The Neumann gap of a polyomino of 16 squares

· A · B · ·
· C · D E ·
F G H I J K
L · M N · ·
O · P · · ·

With ∂ψ/∂n = 0 on the boundary of these 16 unit squares, the continuum −∇² has λ₁ = 0. Bound λ₂. Does the Payne–Weinberger bound for convex regions survive?

Bounds are rounded outwards (lower ones down, upper ones up). Widths and ratios come from the printed bounds.

Let m be the mean of ψ on a square. Over adjacent pairs, Σ(m − m′)² ≤ ∫|∇ψ|², and the variance within the squares is at most ∫|∇ψ|²/π². Adding the variances between and within them gives 1/λ₂ ≤ 1/a + 1/π², where a is the gap of the squares' graph Laplacian.

Dropping EJ and IN leaves a tree. Join every pair of squares by its path. By Cauchy–Schwarz, 16/a is at most the largest total length of the paths through one link.

link | smaller side | sizes | each side's summed distances to it | total length
GH | ACFGLO | 6, 10 | 9, 19 | 6×10 + 10×9 + 6×19 = 264
HI | BDEIJK | 6, 10 | 8, 20 | 6×10 + 10×8 + 6×20 = 260
FG | FLO | 3, 13 | 3, 32 | 3×13 + 13×3 + 3×32 = 174
DI | BDE | 3, 13 | 2, 33 | 3×13 + 13×2 + 3×33 = 164
HM | MNP | 3, 13 | 2, 29 | 3×13 + 13×2 + 3×29 = 152
FL | LO | 2, 14 | 1, 45 | 2×14 + 14×1 + 2×45 = 132
CG | AC | 2, 14 | 1, 35 | 2×14 + 14×1 + 2×35 = 112
IJ | JK | 2, 14 | 1, 35 | 2×14 + 14×1 + 2×35 = 112
LO | O | 1, 15 | 0, 59 | 15 + 59 = 74
AC | A | 1, 15 | 0, 49 | 15 + 49 = 64
JK | K | 1, 15 | 0, 49 | 15 + 49 = 64
BD | B | 1, 15 | 0, 47 | 15 + 47 = 62
DE | E | 1, 15 | 0, 47 | 15 + 47 = 62
MN | N | 1, 15 | 0, 43 | 15 + 43 = 58
MP | P | 1, 15 | 0, 43 | 15 + 43 = 58

So a ≥ 2/33 and λ₂ ≥ 0.0602. The full Laplacian has the diagonal (1, 1, 2, 3, 2, 2, 3, 3, 4, 3, 1, 2, 3, 2, 1, 1). With 0.112 taken off it, the pivots are 0.888, 0.888, 0.762, 1.76, 1.32, 1.89, 1.05, 1.93, 2.56, 1.33, 0.137, 0.826, 1.53, −3.80, 0.055, 0.072. Only N's is negative, so a > 0.112 and λ₂ ≥ 0.110. From above, try a bilinear ψ with these corner values:

  ·  12  12 −13 −13   ·   ·
  ·  11  12 −12 −12 −13   ·
 15  11   6  −7 −11 −13 −14
 17  14   1  −5  −9 −13 −14
 20  20  −4  −5  −6   ·   ·
 22  22  −5  −5   ·   ·   ·

Summed from A to P, ∫|∇ψ|² = (4 + 6 + 114 + 94 + 16 + 112 + 556 + 604 + 120 + 64 + 6 + 144 + 136 + 60 + 24 + 4)/6 = 344, ∫ψ² = (4972 + 5628 + 3648 + 4012 + 5410 + 7366 + 2566 + 346 + 2364 + 4792 + 6564 + 11412 + 442 + 1434 + 15888 + 814)/36 = 12943/6 and ∫ψ = −1. Without its mean, ψ gives λ₂ ≤ 0.160. On triangles of diameter h, Crouzeix–Raviart elements with Liu's correction, and conforming linear ones, give these lower and upper bounds:

h | edges | lower | upper | width/upper | time
1 | 111 | 0.121 | 0.166 | 27% | 10 ms
1/2 | 414 | 0.133 | 0.152 | 13% | 20 ms
1/4 | 1596 | 0.1389 | 0.1461 | 4.9% | 40 ms
1/8 | 6264 | 0.1411 | 0.1439 | 1.9% | 0.3 s (also bounding λ₃ to λ₆)

The farthest corners are 6 apart across and 3 in height. For a convex region, Payne and Weinberger would give λ₂ ≥ π²/45 = 0.219. Here that is false: it is 1.52 times the upper bound 0.1439, and the bilinear trial state already refutes it.